Boundary terms in a cluster bound for the t–J model on the kagome lattice at n = 5/6

Spin-½ electrons move on an infinite two-dimensional lattice with sites A, B and C in each cell, and the operators c are projected so that no site is doubly occupied. Each cell's bonds, with the far end's cell offset in brackets, are A–B, A–C, B–C, B–A(1,0), C–A(0,1), B–C(1,−1). Each site has four bonds.

  H = Σ_bonds [−t T_ij + J(S_i·S_j − (1/4) n_i n_j)],

with T_ij = Σ_σ (c†_iσ c_jσ + h.c.), n_i = n_i↑ + n_i↓ and S_i the spin at i. Here t = 1 and J = 0.3. There are n = 5/6 electrons per site, or 5/2 per cell, and e is the ground-state energy per site.

Take the cluster A01 B01 C01 A02 C10 A11, with sites numbered 1 to 6 in that order. Sites are named by position, so B10 is site B of cell (1,0). Which equalities between the means of equivalent operators raise its lower bound on e most, once the weights of H's own terms are optimized?

Bounds are rounded outwards (lower ones down, upper ones up). Gaps and percentages come from the printed numbers.

Averaging a ground state over the lattice's symmetries keeps its energy and gives equivalent terms equal means. All sites are equivalent. So if a cluster operator h has the same total coefficient, for each type of term, as one cell of H − μ Σ n_i, then 3e − 2.5μ = ⟨h⟩, which is at least the lowest level λ of h over all sectors of particle number and Sᶻ. Each bound has its own best μ, and a cluster's means refer to a mixture of the lowest states of h with the right density. The cluster has the bonds 12 13 23 25 26 34 56. Equal weights give
  h = −(6/7)(T_12 + T_13 + T_23 + T_25 + T_26 + T_34 + T_56) + (9/35)(S_1·S_2 + S_1·S_3 + S_2·S_3 + S_2·S_5 + S_2·S_6 + S_3·S_4 + S_5·S_6) − (9/140)(n_1 n_2 + n_1 n_3 + n_2 n_3 + n_2 n_5 + n_2 n_6 + n_3 n_4 + n_5 n_6) − μ[0.5(n_1 + n_2 + n_3 + n_4 + n_5 + n_6)],
and e ≥ −0.9747 at μ ≈ 1.66. The largest sector has 90 states. Some of the means that should agree are (uncertified)
  T_12 0.458, T_13 0.327, T_23 0.493, T_25 0.448, T_26 0.448, T_34 0.144, T_56 0.293;
  S_1·S_2 −0.159, S_1·S_3 −0.441, S_2·S_3 −0.115, S_2·S_5 −0.110, S_2·S_6 −0.110, S_3·S_4 −0.161, S_5·S_6 −0.530;
  n_1 n_2 0.503, n_1 n_3 0.665, n_2 n_3 0.475, n_2 n_5 0.510, n_2 n_6 0.510, n_3 n_4 0.790, n_5 n_6 0.707;
  n_1 0.846, n_2 0.657, n_3 0.819, n_4 0.971, n_5 0.854, n_6 0.854.
The optimized weights, at μ = 2.3, round to
  h = −1.11 T_12 − 0.49 T_13 − 1.31 T_23 − 2.01(T_25 + T_26)/2 − 0.61 T_34 − 0.47 T_56 + 0.48 S_1·S_2 − 0.22 S_1·S_3 + 0.52 S_2·S_3 + 1.15(S_2·S_5 + S_2·S_6)/2 − 0.01 S_3·S_4 − 0.12 S_5·S_6 − 0.63 n_1 n_2 + 0.06 n_1 n_3 − 0.38 n_2 n_3 − 0.19(n_2 n_5 + n_2 n_6)/2 + 0.29 n_3 n_4 + 0.4 n_5 n_6 − 0.41 n_1 − 1.81 n_2 − 1.72 n_3 − 0.71 n_4 − 2.25(n_5 + n_6)/2.
With 0, 1, 2, … electrons the lowest levels are about 0.00, −4.01, −6.47, −7.68, −8.240, −8.283, −8.245. The proved minimum gives e ≥ [−8.2827 + 2.3 × 2.5]/3 ≥ −0.8443. A separate certificate, not shown, has less rounded coefficients, and its own minimum over all particle numbers gives −0.8440.

Upper bounds come from trial states. Uncorrelated sites, filled at random, have energy −5/48. A Fermi sea with one fixed spin direction on each site (a net spin of 0.08 per site, densities that differ by up to 0.25 on equivalent sites) gives e ≤ −0.4500. Separate strips holding 8/9 of the bonds, in matrix-product states of bond dimension 120, give e ≤ −0.6885. A gap is the distance from a lower bound to −0.6885, relative to the energy −5/48 + 0.6885 ≈ 0.5843 gained over the uncorrelated sites.

If operators F and G are equivalent in the lattice, a multiple of F − G may be added to h, and the best one forces ⟨F⟩ = ⟨G⟩. We write S_ij = ½ c†_i σ c_j + h.c. (σ being the Pauli matrices). For the five types of operator whose means disagree most, among simple ones on up to three orbitals, imposing just the most violated relation gives
  n_1 T_24 − n_6 T_15, with mean 0.158: e ≥ −0.8417;
  T_24 − T_15, with mean 0.158: e ≥ −0.8417;
  n_3 T_24 − n_2 T_15, with mean 0.158: e ≥ −0.8417;
  T_35 − T_14, with mean 0.143: e ≥ −0.8421;
  n_2 T_35 − n_3 T_14, with mean 0.143: e ≥ −0.8421.
Each step below makes such trials and keeps the best, reoptimizing all coefficients. An arrow is a translation, and ~ another symmetry.
step | F | G | their sites | ⟨F⟩, ⟨G⟩ before | both after | lower bound | its rise as a share of the starting gap
1 | n_1 T_24 | n_6 T_15 | A01 B01 A02 ~ A11 A01 C10 | 0.027, −0.131 | −0.004 | −0.8417 | 1.5%
2 | n_1 S_3·S_4 | n_4 S_1·S_3 | A01 C01 A02 ~ A02 A01 C01 | −0.187, −0.238 | −0.195 | −0.8361 | 3.6%
3 | S_6·S_15 | S_1·S_24 | A11 A01 C10 ~ A01 B01 A02 | 0.093, 0.059 | 0.074 | −0.8349 | 0.8%
4 | T_35 | T_16 | C01 C10 ~ A01 A11 | −0.160, −0.202 | −0.192 | −0.8343 | 0.4%
5 | S_1·S_23 | S_2·S_56 | A01 B01 C01 ~ B01 C10 A11 | −0.199, −0.230 | −0.209 | −0.8295 | 3.1%
6 | n_4 S_1·S_6 | n_6 S_1·S_4 | A02 A01 A11 ~ A11 A01 A02 | 0.074, 0.024 | 0.055 | −0.8288 | 0.5%
7 | S_4·S_36 | S_6·S_24 | A02 C01 A11 ~ A11 B01 A02 | 0.041, 0.008 | 0.036 | −0.8275 | 0.8%
8 | n_1 S_2·S_4 | n_3 S_1·S_5 | A01 B01 A02 ~ C01 A01 C10 | 0.031, 0.001 | 0.023 | −0.8269 | 0.4%
9 | S_1·S_25 | S_2·S_34 | A01 B01 C10 ~ B01 C01 A02 | −0.035, −0.054 | −0.043 | −0.8262 | 0.5%

At step 2 the largest mismatch, 0.052 between T_35 and T_16, would have gained 0.0018, against 0.0056 for the one kept.

Optimizing the weights of H's terms imposes 23 relations and gives −0.8440. Whole families add to that:
family | more relations | lower bound | share of that gap closed
+ S_k·S_ij | 35 | −0.8214 | 15%
+ n_k S_i·S_j | 35 | −0.8248 | 12%
+ T_ij | 4 | −0.8399 | 2.6%
+ n_k T_ij | 35 | −0.8399 | 2.6%
+ S_i·S_j | 4 | −0.8421 | 1.2%
+ the families on up to two orbitals together | 12 | −0.8388 | 3.3%
+ the families on up to three orbitals together | 127 | −0.8151 | 19%
The single families' largest mismatches at the optimized weights are S_1·S_34 0.069 against S_5·S_23 −0.021; n_6 S_1·S_4 0.101 against n_4 S_1·S_6 0.029; T_24 0.027 against T_15 −0.131; n_1 T_24 0.027 against n_3 T_15 −0.131; S_1·S_4 0.141 against S_3·S_5 0.050.
The families n_i n_j and n_k n_i n_j, with 14 relations in all, gain next to nothing alone and have no row. The last row took 9 s from a warm start, and the nine chosen relations reach 62% of its gain over their starting point.

The gap 0.1266 of the best bound splits among the terms of H by the difference of their uncertified means:
term | coefficient per site | mean in the bound | in the best trial state | part of the gap
T_ij | −2 | 0.29615 | 0.24467 | 0.1030
S_i·S_j | 0.6 | −0.20353 | −0.16276 | 0.0245
n_i n_j | −0.15 | 0.67084 | 0.67669 | −0.0009

Result: −0.8151 ≤ e ≤ −0.6885, a gap of 22%. The lower bound comes from adding the families on up to three orbitals together, by a separate certificate that is not shown. The best mean-field energy found, −0.4500, is too high by 0.2385 to 0.3651.